Quantum Max Cut on a graph with 7 vertices and 12 edges

On 7 qubits, hᵢⱼ = (1 − SWAPᵢⱼ)/2 projects on a singlet. Bound the top eigenvalue λ of Σ hᵢⱼ over the 12 edges 1–2, 1–4, 2–3, 2–4, 2–5, 2–7, 3–4, 3–7, 4–5, 4–7, 5–6, 6–7.

Bounds are rounded outwards (lower ones down, upper ones up). Percentages come from the printed bounds, and the share of λ that the matching achieves is rounded down.

Any state's score bounds λ from below. A maximum cut, {1,3,5,7} | {2,4,6}, misses 2–4, 3–7, and scores 10/2 as a product state. Singlets on the matching 2–7, 3–4, 5–6 leave 1/4 on the other edges, and score 3 + 9/4 = 5.25.

From above, a star of d edges has Σh ≤ (d+1)/2, so the positive parts of 2⟨h⟩ − 1 form a fractional matching. Its dual, yᵢ + yⱼ ≥ 1 with y = 1/2 on every vertex, gives λ ≤ (12 + 3.5)/2 = 7.75.

Squares of Hermitian operators are nonnegative, and expand by h² = h and {hᵢⱼ, hᵢₖ} = (hᵢⱼ + hᵢₖ − hⱼₖ)/2. Images are under (2 4).
  (9 − 5(h₁₂ + h₂₄) − 3(h₂₃ + h₂₇) − 4h₂₅)² = 81 − 27.5(h₁₂ + h₂₄) − 19.5(h₂₃ + h₂₇) − 24h₂₅ − 7.5(h₁₃ + h₁₇ + h₃₄ + h₄₇) − 12.5h₁₄ − 10(h₁₅ + h₄₅) − 6(h₃₅ + h₅₇) − 4.5h₃₇, weight 4, 2 images
  (2 − (h₂₅ + h₄₅ + h₅₆))² = 4 − 2(h₂₅ + h₄₅ + h₅₆) − 0.5(h₂₄ + h₂₆ + h₄₆), weight 22
  (4 − 2h₅₆ − 3h₆₇)² = 16 − 9h₅₆ − 12h₆₇ − 3h₅₇, weight 15
  (3 − 2(h₁₂ + h₁₄ + h₂₄))² = 9 − 6(h₁₂ + h₁₄ + h₂₄), weight 3
  (3 − 2(h₂₃ + h₂₇ + h₃₇))² = 9 − 6(h₂₃ + h₂₇ + h₃₇), weight 12, 2 images
The weighted sum is ≥ 0, with constant 2×4×81 + 22×4 + 15×16 + 3×9 + 2×12×9 = 1219. Dropping non-edges, each coefficient of −h should reach 180:
  1–2, 1–4: 4×27.5 + 4×12.5 + 3×6 = 178, short by 2 each
  2–3, 3–4: 4×19.5 + 4×7.5 + 12×6 = 180
  2–4: 2×4×27.5 + 22×0.5 + 3×6 = 249
  2–5, 4–5: 4×24 + 4×10 + 22×2 = 180
  2–7, 4–7: 4×19.5 + 4×7.5 + 12×6 = 180
  3–7: 2×4×4.5 + 2×12×6 = 180
  5–6: 22×2 + 15×9 = 179, short by 1
  6–7: 15×12 = 180
Since h ≤ 1, λ ≤ (1219 + 5)/180 = 6.8.

Diagonalization certifies 6.43647 ≤ λ ≤ 6.43648. Measured from the lower end, the stars are 20% off and these squares 5.6%. At level k of a hierarchy, a semidefinite program finds the best sum of squares of degree-k polynomials in Paulis or swaps:
  Pauli level 1 (16 moments): λ ≤ 9.0001, 40% off
  swap level 1 (81 moments): λ ≤ 6.4551, 0.29% off
  Pauli level 2 (81 moments): λ ≤ 6.4391, 0.041% off
  swap level 2 (141 moments, 0.7 s): λ ≤ 6.43648, <0.001% off

Uncertified ⟨h⟩ at swap level 1 (in brackets, the top eigenstate), for one edge of each symmetry class: 0.67 (0.66) on 1–2, 0.57 (0.60) on 2–3, 0.0002 (0.00) on 2–4, 0.61 (0.61) on 2–5, 0.56 (0.56) on 2–7, 0.16 (0.10) on 3–7, 0.68 (0.68) on 5–6, 0.79 (0.79) on 6–7. The relaxation puts 7.525 on the 21 pairs within {1…7}, where a total spin ≥ 1/2 allows (7 − 1)(7 + 3)/8 = 7.5. That constraint alone gives 6.4518, closing 18% of the gap.

Total spin 7/2 scores 0. For each lower total spin S, the top eigenvalue, and its bound from swap level 1 with ⟨hS²⟩ = S(S+1)⟨h⟩ imposed:
  S = 5/2, irrep [6,1], dimension 7 − 1 = 6: 3.179; bound 3.179
  S = 3/2, irrep [5,2], dimension 21 − 7 = 14: 5.335; bound 5.339
  S = 1/2, irrep [4,3], dimension 35 − 21 = 14: 6.436; bound 6.440
Only S = 1/2 has a bound reaching λ.

By the printed squares alone, the matching achieves 5.25/6.8 ≥ 77.2% of λ.